Enclosing the natural occupation numbers of AsH₂⁻

AsH₂⁻ lies in the yz plane, with z pointing from As along the bisector of its two equal bonds. It has As–H = 1.55 Å and ∠HAsH = 91°. Ĥ is the Coulomb Hamiltonian of 8 electrons (28 more are frozen) in 6 orbitals: 8a₁² 4b₂² 9a₁² 4b₁² of Hartree–Fock (RHF) in aug-cc-pVDZ, and the 2 virtual combinations closest to the STO-3G space. Its rounded integrals define a finite-basis problem, not the continuum one. Energies are in mEh, with totals counted from E(RHF) = −2235.320 Eh. The Fock levels are 8a₁ −546 (71% on As), 4b₂ −252 (61% on H), 9a₁ −166 (75% on As), 4b₁ −45 (100% on As), 5b₂ 552 (61% on As) and 10a₁ 644 (54% on As). Percentages are uncertified weights of orbitals on sets of like atoms and, below, of vectors in excitations i → a of the RHF determinant (only the largest are listed).

ψ is the lowest of 37 ¹A₁ states (in C₂v), and n₁ ≥ … ≥ n₆ are the eigenvalues of its spin-summed one-electron density matrix. Given sharp floors L under its energy and β under the next level, bound them from the energies E and occupations of trial states φ: the normalized Møller–Plesset wavefunctions through a given order. Bounds are rounded outwards. Widths are taken from the printed bounds; other table entries, intermediate steps and diagnostics use unrounded values.

As an exception, sums of occupations come from their rounded bounds. The margin (±) from Weyl's inequality is rounded up.

The second ¹A₁ level (50% 9a₁ → 10a₁), rounded down, is β = 465. A verified Cholesky factorization of Ĥ − β plus a rank-one term proves that only ψ lies below it (this step needs the whole matrix, and is not timed below). A converged Temple bound gives L ≈ −31.002. By Eckart, the angle between φ and ψ has sin²θ ≤ (E − L)/(β − L). Half of any orbital's occupation is a probability, sin²α, and no measurement separates two states by more than their angle, so α moves by at most θ. By min–max this holds for each n_k.

Order 2 lies 0.62046 above L, so θ ≤ arcsin √(0.62046/496.002) ≈ 0.03538. Its n₅ = 0.0233 has α = 0.1081, so ψ's lies between 2 sin²(0.1081 − θ) and 2 sin²(0.1081 + θ), in [0.010, 0.041]. Its n₄ = 1.9796 has α = 1.4696, so ψ's lies between 2 sin²(1.4696 − θ) and 2 sin²(1.4696 + θ), in [1.962, 1.992]. Weyl's inequality with the trace distance gives only n₅ = 0.0233 ± 0.0708, which does not even prove it positive. The last column divides by the uncertified true n₅ = 0.0305.
φ | dimension | ms to find φ | E − L | θ ≤ | true θ (uncertified) | n₄ of φ | of ψ | n₅ of φ | of ψ | width/n₅
RHF | 1 | <0.1 | 31.0 | 0.253 | 0.17 | 2 | [1.874, 2] | 0 | [0, 0.126] | 4.1
order 1 | 18 | 0.2 | 4.04 | 0.0904 | 0.063 | 1.9889 | [1.946, 2] | 0.0131 | [0, 0.059] | 1.9
order 2 | 37 | 0.3 | 0.620 | 0.0354 | 0.025 | 1.9796 | [1.962, 1.992] | 0.0233 | [0.010, 0.041] | 1.0
order 3 | 37 | 0.4 | 0.102 | 0.0144 | 0.010 | 1.9753 | [1.968, 1.982] | 0.0277 | [0.021, 0.035] | 0.46
order 4 | 37 | 0.5 | 0.0172 | 0.00589 | 0.0042 | 1.9736 | [1.9708, 1.9763] | 0.0294 | [0.0266, 0.0324] | 0.19
order 6 | 37 | 0.6 | 0.000529 | 0.00104 | 0.00075 | 1.9727 | [1.97223, 1.97319] | 0.0304 | [0.0298, 0.0309] | 0.036

With order 6's θ ≤ 0.00104:
occupation | φ's natural orbital | in φ | α | in ψ
n₁ | 100% 4b₁ | 1.9993 | 1.5517 | [1.99918, 1.99935]
n₂ | 84% 8a₁ | 1.9964 | 1.5286 | [1.99625, 1.99661]
n₃ | 84% 9a₁ | 1.9762 | 1.4615 | [1.97573, 1.97664]
n₄ | 100% 4b₂ | 1.9727 | 1.4537 | [1.97223, 1.97319]
n₅ | 100% 5b₂ | 0.0304 | 0.1235 | [0.0298, 0.0309]
n₆ | 100% 10a₁ | 0.0250 | 0.1121 | [0.02456, 0.02549]

The weak occupations, from n₅ on, add up to [0.0543, 0.0564], while 8 less the others gives [0.0542, 0.0567]. Between 0.02 and 1.98, a common rule for choosing active orbitals, lie n₃ to n₆, and provably no others. Lowering L by 0.1 would widen n₅ to [0.023, 0.038], by 1 to [0.012, 0.057] and by 10 to [0, 0.137].

Varying As–H, with new orbitals, order 6 gives:
As–H | E − L | β − L | θ ≤ | n₄ of φ | of ψ | n₅ of φ | of ψ
1.30 Å | 0.000116 | 648 | 0.000424 | 1.9839 (4b₂) | [1.98375, 1.98407] | 0.0194 (5b₂) | [0.01927, 0.01961]
1.55 Å | 0.000529 | 496 | 0.00104 | 1.9727 (4b₂) | [1.97223, 1.97319] | 0.0304 (5b₂) | [0.0298, 0.0309]
1.80 Å | 0.00181 | 381 | 0.00218 | 1.9556 (4b₂) | [1.9543, 1.9570] | 0.0476 (5b₂) | [0.0462, 0.0490]
2.10 Å | 0.00535 | 281 | 0.00437 | 1.9294 (4b₂) | [1.9261, 1.9327] | 0.0748 (5b₂) | [0.0715, 0.0782]
2.50 Å | 0.0138 | 193 | 0.00846 | 1.8913 (9a₁) | [1.883, 1.899] | 0.1145 (5b₂) | [0.106, 0.123]

So n₅ rises at each step from 1.30 Å to 2.50 Å.